The transverse-field Ising model on a 3×4 grid, at Γ = 2

With Pauli matrices on 12 sites, H = C − Γ Σ Xᵢ and C = Σ J ZᵢZⱼ over 17 bonds:
J = 1 on 1–2, 1–5, 2–3, 2–6, 3–4, 3–7, 4–8, 5–6, 5–9, 6–7, 6–10, 7–8, 7–11, 8–12, 9–10, 10–11, 11–12
Bound the lowest energy E₀.

Bounds are rounded outwards (lower ones down, upper ones up), and the values g(b) are rounded down before they are summed. Errors come from the printed bounds.

C is least, −17, in 2 configurations, such as {1,3,6,8,9,11} down. So −17 − 12×2 = −41 ≤ E₀ ≤ −24, the energy with every X = 1. Give each site half of its bonds' energy, of size at most ½Σ|J|. Xᵢ anticommutes with that, so E₀ ≥ −4×√(2² + 1²) − 6×√(2² + 1.5²) − 2×√(2² + 2²) ≥ −29.602.

No off-diagonal element is positive, so E₀ ≥ min Hψ/ψ over configurations, for any ψ > 0 (Barta). Take ψ = r^(C/2) with r = 0.795. If flipping site i raises C by 2bᵢ, then Hψ/ψ = Σ g(bᵢ) with g(b) = −b/2 − 2×0.795ᵇ, which is at least −2.799 at b = 4, −2.505 at 3, −2.265 at 2, −2.09 at 1, −2 at 0, −2.016 at −1, −2.165 at −2, −2.481 at −3, −3.007 at −4. The worst configuration at each value of C:
C | configurations | down spins of the worst | Hψ/ψ
−17 | 2 | {1,3,6,8,9,11} | 2g(4) + 6g(3) + 4g(2) ≥ −29.688
−13 | 8 | {2,4,5,7,10} | 2g(4) + 4g(3) + 3g(2) + 2g(1) + g(−2) ≥ −28.758
−11 | 34 | {1,3,6,9,11} | g(4) + 5g(3) + 3g(2) + 2g(0) + g(−3) ≥ −28.6
−9 | 64 | {2,5,7,10} | 2g(4) + 3g(3) + 2g(2) + 2g(1) + g(−1) + 2g(−2) ≥ −28.169
−7 | 172 | {2,4,5,7} | g(4) + 3g(3) + 3g(2) + g(1) + g(0) + g(−1) + g(−2) + g(−3) ≥ −27.861
−5 | 362 | {1,3,6,9} | g(4) + 3g(3) + 2g(2) + g(1) + 2g(0) + g(−2) + 2g(−3) ≥ −28.061
−3 | 588 | {1,3,8,9} | 2g(3) + 3g(2) + 2g(1) + 2g(0) + g(−1) + g(−3) + g(−4) ≥ −27.489
−1 | 818 | {2,5,10} | 3g(3) + 3g(2) + 2g(−1) + 2g(−2) + g(−3) + g(−4) ≥ −28.16
1 | 818 | {1,6,9} | g(4) + g(3) + 2g(2) + 2g(1) + 3g(−2) + 3g(−3) ≥ −27.952
3 | 588 | {1,3,9} | g(3) + 2g(2) + 2g(1) + g(0) + g(−1) + 2g(−2) + 2g(−3) + g(−4) ≥ −27.53
5 | 362 | {2,5} | 2g(3) + g(2) + 2g(0) + g(−1) + 2g(−2) + 3g(−3) + g(−4) ≥ −28.071
7 | 172 | {1,3} | g(3) + g(2) + g(1) + g(0) + g(−1) + 3g(−2) + 3g(−3) + g(−4) ≥ −27.821
9 | 64 | {1,9} | 2g(2) + g(1) + 2g(−1) + 2g(−2) + 3g(−3) + 2g(−4) ≥ −28.439
11 | 34 | {5} | g(3) + 2g(0) + 3g(−2) + 5g(−3) + g(−4) ≥ −28.412
13 | 8 | {1} | g(2) + 2g(−1) + 3g(−2) + 4g(−3) + 2g(−4) ≥ −28.73
17 | 2 | {} | 4g(−2) + 6g(−3) + 2g(−4) ≥ −29.56
So Barta's bound is E₀ ≥ −29.688.

The eigenvector certifies −26.63265 ≤ E₀ ≤ −26.63264. It has mean X ≈ 0.83, and weight ≈ 0.079 on the 2 minima of C. Optimized Barta and Rayleigh bounds, with sizes counted after symmetry, and errors from that upper end relative to the 2.63264 that it gains below −24:
  log ψ ∝ C (1 parameter): −29.658 (115%) and −26.406 (8.6%)
  a weight per bond (6 parameters): −29.461 (107%) and −26.413 (8.3%)
  + ZᵢZⱼ at distance 2 (13 parameters, 0.2 s): −27.529 (34%) and −26.592 (1.5%)
  + all ZᵢZⱼ (22 parameters, 0.2 s): −27.117 (18%) and −26.620 (0.48%)
  + any function of each bᵢ (26 parameters, 0.2 s): −26.919 (11%) and −26.6263 (0.24%)
Minimizing ⟨H⟩ subject only to ⟨O†O⟩ ≥ 0 needs no enumeration. It gives −26.985 (13%; 70 moments) with O spanned by 1 and single Paulis, −26.985 (13%; 143 moments) with bond ZZ too and −26.677 (1.7%; 870 moments, 0.9 s) with all bond strings.

The two simple lower bounds at other fields, each retuned:
Γ | anticommutation ≥ | r | Barta ≥ | E₀ ≤
0.25 | −17.28 | 0.45 | −17.36 | −17.14
1 | −20.95 | 0.6742 | −21.08 | −19.27
3 | −39.99 | 0.852 | −40.03 | −37.53
10 | −121.27 | 0.9514 | −121.28 | −120.42